Ten s and d bosons between the U(5), O(6) and SU(3) limits: the lowest L = 0 level

In the interacting boson model of a nucleus, ten bosons occupy one s and five d states. With n_d the number of d bosons, d̃_m = (−1)^m d_(−m) and T_k = [d† × d̃] coupled to rank k,
H = 80 n_d − Q·Q, Q = d†s + s†d̃ − 0.4 (√7/2) T₂,
in units of the quadrupole strength. Bound E, the lowest energy with angular momentum L = 0.

After allowing for any numerical error, bounds are rounded outwards (lower ones down, upper ones up), and gaps come from the printed numbers. In the pair matrices, diagonal elements are rounded down, and the others away from zero.

Q = 0.6 Q′ + 0.4 Q″ mixes generators of O(6) and SU(3), so Q·Q = 0.6 Q′·Q′ + 0.4 Q″·Q″ − 0.42 T₂·T₂. In the labels σ of O(6) and τ of O(5), Q′·Q′ = σ(σ + 4) − τ(τ + 3), while Q″·Q″ = C/2 − 3L(L + 1)/8 with the SU(3) Casimir C = λ² + μ² + λμ + 3λ + 3μ, and T₂·T₂ = [4n_d(n_d + 5) − 4τ(τ + 3) + L(L + 1)]/14. So at L = 0, H = f − 0.6 σ(σ + 4) − 0.2 C, with f = 80.6 n_d + 0.12 n_d² + 0.48 τ(τ + 3), and E is at least the sum of the parts' minima. This L allows τ = 0, 3, 6, 9 with n_d = τ, τ + 2, …, and f is least at n_d = 0, τ = 0. With σ ≤ 10 and C ≤ 20·23 (at λ = 20, μ = 0), E ≥ 0 − 84 − 92 ≥ −176.00. The first two parts both conserve τ, and together are tridiagonal in n_d, since σ(σ + 4) = 10·14 − P†P with P = d̃·d̃ − s². At τ = 0 the diagonal is (−30, 117.28, 275.12, 443.52, 622.48, 812) and the off-diagonal −0.6·(√900, √1568, √1620, √1056, √260), with no eigenvalue below −32.20. Next, τ = 3 has none below 190.69, τ = 6 none below 436.22 and τ = 9 none below 702.96. So E ≥ −32.20 − 92 ≥ −124.20.

H is also a sum over 45 pairs, once one-body terms are shared among 9 partners. On the pair states (s², d²) of spin 0, (sd, d²) of spin 2 and d² of spin 4, the pair Hamiltonian, rounded so that its lowest eigenvalues can only fall, is [−1.1112, −4.4722; −4.4722, 16.9333], [6.1911, 1.4967; 1.4967, 17.6133] and 17.3333, with lowest eigenvalues ≥ −2.1588, 5.9982 and 17.3333. So E ≥ 45·(−2.1588) ≥ −97.15. Fixing ⟨L·L⟩ = 0 gives −72.40. That optimum is no state, since its unrounded moments give ⟨T₃·T₃⟩ ≈ −1.0.

Squares of one-body operators can't be negative, so they can be subtracted from H first, as can any multiple of L·L, which vanishes in this sector. The best choice, rounded, is O₁†·O₁ + 4.86 T₃·T₃ + 1.5982 L·L, with O₁ = −0.294 d†s + 2.217 s†d̃ + 0.269 (√7/2) T₂. The pair matrices become [−1.2072, −1.5573; −1.5573, 44.7031], [−1.2401, 0.529; 0.529, 14.7174] and −1.26, with lowest eigenvalues ≥ −1.26, −1.2577 and −1.26. So E ≥ 45·(−1.26) ≥ −56.70. Unrounded, the bound is −56.70. Reoptimized, it falls to −63.99 without the squares of rank 2, while any other one kind can be left out to these digits.

The lowest L = 0 states of the three symmetry limits, and diagonalization (203 states), give upper bounds. The relaxations' moments are uncertified.
source | bound on E | ⟨n_d⟩ | ⟨n_d²⟩ | ⟨Q·Q⟩
U(5) vibrator | ≤ −49.99 | 0 | 0 | 50.00
O(6) γ-soft rotor | ≤ 184.07 | 4.09 | 19.64 | 143.21
SU(3) rotor | ≤ 351.26 | 6.32 | 42.35 | 154.01
diagonalization | ≤ −56.64 | 0.10 | 0.20 | 64.45
with squares (40 ms) | ≥ −56.70 | 0.10 | 0.21 | 64.68
pairs and L·L (20 ms) | ≥ −72.40 | 0.26 | 2.58 | 93.07
So −56.70 ≤ E ≤ −56.64. Relative to the quadrupole energy 64.45, the gaps are 185% for the separate Casimirs, 105% for the tridiagonal bound, 24% for pairs with ⟨L·L⟩ fixed and 0.093% with squares.

Two lower bounds and the upper bound, for even L up to 8:
L | tridiagonal | with squares | E ≤
0 | −124.20 | −56.70 | −56.64
2 | −51.45 | −45.54 | 8.28
4 | 25.39 | −19.45 | 77.58
6 | 106.25 | 21.65 | 151.22
8 | 191.06 | 79.07 | 229.09
E(2) − E(0) lies between 11.10 and 64.98, and the ratio [E(4) − E(0)]/[E(2) − E(0)] between 1.26 and 12.10.